Casimir inequalities for the spin-(½, ½, 1) Heisenberg bond-alternating diamond chain

Each cell n ∈ ℤ has spins aₙ, bₙ and cₙ of lengths ½, ½ and 1 (ħ = 1), and

H = Σₙ [2 (aₙ·bₙ + aₙ·cₙ) − 4 (bₙ·aₙ₊₁ + cₙ·aₙ₊₁) + bₙ·cₙ].

Bound the ground-state energy per cell, e, in exact rationals by adding angular momenta.

Bounds and percentage ranges are rounded outwards (lower ends down, upper ends up). The gap and percentages come from the printed bounds.

Averaged over n, let x = ⟨aₙ·bₙ⟩, y = ⟨aₙ·cₙ⟩, z = ⟨bₙ·aₙ₊₁⟩, u = ⟨cₙ·aₙ₊₁⟩ and v = ⟨bₙ·cₙ⟩, so that e = 2x + 2y − 4z − 4u + v. A block here is two groups of spins, with one coupling inside each and one between them. The pairs in a group of total length A add up to [A(A + 1) − Σs(s + 1)]/2, and groups of lengths A ≥ B have a scalar product in [−B(A + 1), AB]. A block's lowest level is a linear inequality on the means, and a linear program combines these.

Single bonds give x ≥ −3/4, y ≥ −1, z ≤ 1/4, u ≤ 1/2 and v ≥ −1, so e ≥ −3/2 − 2 − 1 − 2 − 1 = −15/2 = −7.5.

Blocks of three spins:
- With b₁ + c₁ of length ½ or 3/2, 3 a₁·(b₁ + c₁) + b₁·c₁ is at least −9/4 − 1 = −13/4 or −15/4 + 1/2 = −13/4, so 3x + 3y + v ≥ −13/4 (the last optimum had −25/4).
- With b₁ + c₁ of length ½ or 3/2, −3 a₂·(b₁ + c₁) + b₁·c₁ is at least −3/4 − 1 = −7/4 or −9/4 + 1/2 = −7/4, so −3z − 3u + v ≥ −7/4 (was −13/4).
Then e = (2/3)(3x + 3y + v) − 3z + (1/3)(−3z − 3u + v) − 3u ≥ −13/6 − 3/4 − 7/12 − 3/2 = −5. An optimal point is x = −3/4, y = −1/2, z = 1/4, u = 1/2, v = 1/2. Such blocks of four, five or six gain nothing in x, y, z, u and v alone.

All two-group blocks of up to six among seven consecutive spins (ordered a₁, b₁, c₁, a₂, …), with 18 unknowns, stay at −5.

From above, take products of blocks in which two groups at full length are coupled to their least total spin. The projection theorem gives the moments, and a bond between blocks has their product. Periods of 1, 2 and 3 cells were searched.
- Single spins, repeated every two cells: point a₁, b₂, c₂ up and b₁, c₁, a₂ down. Then x = −1/4, y = −1/2, z = 1/4, u = 1/2 and v = 1/2, so e ≤ −4.
- Pairs: nothing lower was found.
- Up to five spins: nothing lower was found.

Numerically, locally translation-invariant density matrices on 9 spins certify e ≥ −4.585 (0.8 s for the best cluster tried), and a matrix-product state of bond dimension 32 certifies e ≤ −4.517 (2 s). The gap between the rational bounds −5 and −4 is 1.00, about 22% of |e| ≈ 4.517. By the numerical bounds, the rational lower bound's own error is 41 to 49% of that gap.

The matrix-product state has x = −0.364, y = −0.729, z = 0.236, u = 0.472 and v = 0.500 (uncertified). Its excess over −5 is the sum of each inequality's slack times its multiplier:

inequality | slack | multiplier | product
3x + 3y + v ≥ −13/4 | 0.471 | 2/3 | 0.314
z ≤ 1/4 | 0.014 | 3 | 0.042
−3z − 3u + v ≥ −7/4 | 0.126 | 1/3 | 0.042
u ≤ 1/2 | 0.028 | 3 | 0.084

These products, from the rounded means, add up to 0.482.

With coupling J on the v bonds, e = 2x + 2y − 4z − 4u + Jv. Other blocks then matter too:
- b₁·c₁ ≤ ½×1, so v ≤ 1/2.

J | optimal x, y, z, u, v | e ≥
0 to 2 | −1/4, −1, 1/4, 1/2, 1/2 | −11/2 + (1/2)J
2 to 16 | 1/4, −1, 1/4, 0, −1 | −5/2 − J